The order of the low levels of LiHeH⁴⁺ (isosceles triangle with apex angle 120°, R = 1.25 bohr)

Two electrons move in the continuum around fixed nuclei: Li and H are each a distance R from He, at an angle of 120°, where R = 1.25. In atomic units Ĥ = h₁ + h₂ + 1/r₁₂, with h = −∇²/2 − 3/r_Li − 2/r_He − 1/r_H. Energies omit the nuclear repulsion, 2/1.25 + 6/1.25 + 3/2.165 ≈ 7.786. The point group is Cs, with Li at (0.75, 0, 0), He at (−0.46, −0.30, 0) and H at (−1.33, 0.60, 0). Levels are numbered 1¹A′, 2¹A′, … in each sector. How much of their order can be proved?

Bounds are rounded outwards (lower ones down, upper ones up). Gaps come from the printed numbers.

The states of h below −0.88 are counted by the eigenvalues above 1 of its Birman–Schwinger kernel. Expanding that in 1950 Sturmians, with a bound on the rest, shows that eigenvalue number 30 is at most 0.964, so there are only 29: 19×a′ + 10×a″. Gaussian orbitals |i⟩ approximate those, and 5×a′ + 2×a″ more allow for correlation. Bounds on their residuals prove h ≥ Σ eᵢ|i⟩⟨i| − 0.88(1 − P), where P projects on all 36. These are the main ones used below, with their radius about the centre of charge, their mean inverse distance from each kind of centre (which shows where they sit) and their e:

orbital | √⟨r²⟩ | ⟨1/r_Li⟩ | ⟨1/r_He⟩ | ⟨1/r_H⟩ | e
1a′ | 0.873 | 2.82 | 0.96 | 0.50 | −6.676
2a′ | 0.951 | 1.10 | 2.06 | 0.82 | −4.805
3a′ | 1.43 | 0.75 | 0.87 | 0.90 | −3.089
1a″ | 1.41 | 0.86 | 0.80 | 0.53 | −2.926
4a′ | 1.8 | 0.73 | 0.76 | 0.81 | −2.563
5a′ | 1.9 | 0.85 | 0.58 | 0.60 | −2.348

Without repulsion a configuration has its bare energy, the sum of its e. A state with an electron outside P is only known to lie above −6.676 − 0.88 = −7.556, a ceiling on every bound from these orbitals. Bazley's projection restores part of the repulsion: by Cauchy–Schwarz, 1/r₁₂ is at least the operator that is (Q r₁₂ Q)⁻¹ on a set Q of configurations and 0 elsewhere, so that replacement lowers every level. Here Q holds all 1296 products, and the true Ĥ in the same space gives upper bounds (23 s). Each gap is relative to the level's distance below the one-electron ion at −6.670.

level | leading configuration (uncertified) | its bare energy | lower | upper | gap
1¹A′ | (1a′)² 92% | −6.676 − 6.676 = −13.352 | −11.904 | −11.786 | 2.3%
1³A′ | 1a′ 2a′ 99% | −6.676 − 4.805 = −11.481 | −10.734 | −10.711 | 0.57%
2¹A′ | 1a′ 2a′ 90% | −6.676 − 4.805 = −11.481 | −10.430 | −10.316 | 3.1%
2³A′ | 1a′ 3a′ 95% | −6.676 − 3.089 = −9.765 | −9.121 | −9.100 | 0.86%
3¹A′ | 1a′ 3a′ 91% | −6.676 − 3.089 = −9.765 | −9.071 | −9.034 | 1.6%
1³A″ | 1a′ 1a″ 97% | −6.676 − 2.926 = −9.602 | −8.891 | −8.868 | 1.0%
1¹A″ | 1a′ 1a″ 93% | −6.676 − 2.926 = −9.602 | −8.821 | −8.780 | 1.9%
3³A′ | 1a′ 4a′ 92% | −6.676 − 2.563 = −9.239 | −8.635 | −8.610 | 1.3%
4¹A′ | 1a′ 4a′ 83% | −6.676 − 2.563 = −9.239 | −8.575 | −8.531 | 2.4%
5¹A′ | (2a′)² 79% | −4.805 − 4.805 = −9.610 | −8.524 | −8.431 | 5.3%
4³A′ | 1a′ 5a′ 96% | −6.676 − 2.348 = −9.024 | −8.434 | −8.411 | 1.3%

The same calculation puts every other level at −8.362 or above, so exactly 6·1 + 5·3 = 21 states lie lower, counting each level's spin and spatial degeneracy. The proved order is 1¹A′ < 1³A′ < 2¹A′ < 2³A′ < 3¹A′ < 1³A″ < 1¹A″ < 3³A′ < 4¹A′ < {5¹A′, 4³A′}, with overlapping enclosures in braces. Repulsion puts 4¹A′ below 5¹A′, although 1a′ 4a′ starts 0.371 above (2a′)².

Separate Temple–Lehmann bounds with correlated Gaussians narrow 1¹A′ to [−11.7951681, −11.7951001], 1³A′ to [−10.7131354, −10.7130402], 2¹A′ to [−10.32878, −10.32816] and 1³A″ to [−8.872062, −8.871430].

Where one configuration makes up at least half of both a triplet and a singlet of the same symmetry, the best of these enclosures test Hund's rule. The means are those of the pure configuration in each spin:

configuration | levels | ⟨r₁₂⟩ | ⟨1/r₁₂⟩ | singlet − triplet | lower level
1a′ 2a′ | 1³A′, 2¹A′ | 1.45, 1.20 | 0.779, 1.17 | [0.3842602, 0.3849754] | triplet
1a′ 3a′ | 2³A′, 3¹A′ | 1.68, 1.59 | 0.702, 0.815 | [0.029, 0.087] | triplet
1a′ 1a″ | 1³A″, 1¹A″ | 1.53, 1.41 | 0.769, 0.913 | [0.050430, 0.092062] | triplet
1a′ 4a′ | 3³A′, 4¹A′ | 1.91, 1.85 | 0.649, 0.767 | [0.035, 0.104] | triplet